Boundary terms in a cluster bound for the t–J model on the two-leg ladder at n = 1/2

Spin-½ electrons move on an infinite one-dimensional lattice with sites A and B in each cell, and the operators c are projected so that no site is doubly occupied. Each cell's bonds, with the far end's cell offset in brackets, are of two types:
  α (legs): A–A(1), B–B(1), with t = 1, J = 2
  β (rungs): A–B, with t = 2, J = 8
Each site has three bonds.

  H = Σ_bonds [−t T_ij + J(S_i·S_j − (1/4) n_i n_j)],

with T_ij = Σ_σ (c†_iσ c_jσ + h.c.), n_i = n_i↑ + n_i↓ and S_i the spin at i. There are n = 1/2 electrons per site, or 1 per cell, and e is the ground-state energy per site.

Take the cluster A0 B0 A1 B1 A2 B2, with sites numbered 1 to 6 in that order. Sites are named by position, so B1 is site B of cell 1. Which equalities between the means of equivalent operators raise its lower bound on e most, starting from equal weights?

Bounds are rounded outwards (lower ones down, upper ones up), and a tiny safety margin can shift even round values. Gaps and percentages come from the printed numbers.

Averaging a ground state over the lattice's symmetries keeps its energy and gives equivalent terms equal means. All sites are equivalent. So if a cluster operator h has the same total coefficient, for each type of term, as one cell of H − μ Σ n_i, then 2e − μ = ⟨h⟩, which is at least the lowest level λ of h over all sectors of particle number and Sᶻ. Each bound has its own best μ, and a cluster's means refer to a mixture of the lowest states of h with the right density. The cluster has the bonds α 13 24 35 46, β 12 34 56. Equal weights give
  h = −0.5(T_13 + T_24 + T_35 + T_46) − (2/3)(T_12 + T_34 + T_56) + (S_1·S_3 + S_2·S_4 + S_3·S_5 + S_4·S_6) − 0.25(n_1 n_3 + n_2 n_4 + n_3 n_5 + n_4 n_6) + (8/3)(S_1·S_2 + S_3·S_4 + S_5·S_6) − (2/3)(n_1 n_2 + n_3 n_4 + n_5 n_6) − μ[(1/3)(n_1 + n_2 + n_3 + n_4 + n_5 + n_6)],
and e ≥ −2.4170 at μ ≈ −4.49. The largest sector has 90 states. Some of the means that should agree are (uncertified)
  T_12 0.126, T_34 0.213;
  S_1·S_2 −0.250, S_3·S_4 −0.406;
  n_1 n_2 0.341, n_3 n_4 0.557;
  n_1 0.411, n_3 0.678.

Upper bounds come from trial states. Uncorrelated sites, filled at random, have energy −0.375. A Fermi sea with one fixed spin direction on each site in a quadrupled cell (hardly any net spin, densities that differ by up to 0.92 on equivalent sites) gives e ≤ −1.3499. Matrix-product states of bond dimension 16, 40 and 100 give e ≤ −2.3031, −2.3080 and −2.3088. A gap is the distance from a lower bound to −2.3088, relative to the energy −0.375 + 2.3088 = 1.9338 gained over the uncorrelated sites.

If operators F and G are equivalent in the lattice, a multiple of F − G may be added to h, and the best one forces ⟨F⟩ = ⟨G⟩. Below, operators are averaged over the permutations generated by (1 2)(3 4)(5 6) and (1 5)(2 6). For the five types of operator whose means disagree most, among simple ones on up to three orbitals, imposing just the most violated relation gives
  n_3 − n_1, with mean 0.267: e ≥ −2.4011;
  n_3 n_4 − n_1 n_2, with mean 0.216: e ≥ −2.4068;
  S_1·S_2 − S_3·S_4, with mean 0.156: e ≥ −2.4074;
  n_3 T_24 − n_1 T_24, with mean 0.113: e ≥ −2.4003;
  T_34 − T_12, with mean 0.087: e ≥ −2.3981.
Each step below makes such trials and keeps the best, reoptimizing all coefficients. An arrow is a translation, and ~ another symmetry.
step | F | G | their sites | ⟨F⟩, ⟨G⟩ before | both after | lower bound | its rise as a share of the starting gap
1 | T_34 | T_12 | A1 B1 → A0 B0 | 0.213, 0.126 | 0.140 | −2.3981 | 17%
2 | n_3 | n_1 | A1 → A0 | 0.675, 0.413 | 0.500 | −2.3793 | 17%
3 | S_3·S_4 | S_1·S_2 | A1 B1 → A0 B0 | −0.296, −0.308 | −0.302 | −2.3620 | 16%

Every step only shifts weight between terms that h already had. Rounded to three decimals, the final certificate, at μ = −4.512, adds to h
  −1.019(T_34 − T_12) + 3.792(n_3 − n_1) + 4.684(S_3·S_4 − S_1·S_2).
With 0, 1, 2, … electrons the lowest levels are about 0.00, 0.09, −0.212, 0.02, −0.211, 0.24, −0.212. The proved minimum gives e ≥ [−0.2124 − 4.512]/2 = −2.3622. A separate certificate, not shown, has less rounded coefficients, and its own minimum over all particle numbers gives −2.3620.

Optimizing the weights of H's terms imposes 4 relations and gives −2.3617. Whole families, with S_ij = ½ c†_i σ c_j + h.c. (σ being the Pauli matrices), add next to nothing to that. The trials were of n_k T_ij, S_k·S_ij, n_k n_i n_j and n_k S_i·S_j, alone and in combination.

The gap 0.0529 of the best bound splits among the terms of H by the difference of their uncertified means:
term | coefficient per site | mean in the bound | in the best trial state | part of the gap
T_ij on α bonds | −1 | 0.3584 | 0.3158 | 0.043
S_i·S_j on α bonds | 2 | −0.0430 | −0.0271 | 0.032
n_i n_j on α bonds | −0.5 | 0.2642 | 0.2204 | 0.022
T_ij on β bonds | −1 | 0.1602 | 0.1190 | 0.041
S_i·S_j on β bonds | 4 | −0.3025 | −0.3192 | −0.067
n_i n_j on β bonds | −1 | 0.4151 | 0.4329 | −0.018

Result: −2.3617 ≤ e ≤ −2.3088, a gap of 2.7%. The lower bound comes from optimizing the weights of H's terms, by a separate certificate that is not shown. The best mean-field energy found, −1.3499, is too high by 0.9589 to 1.0118.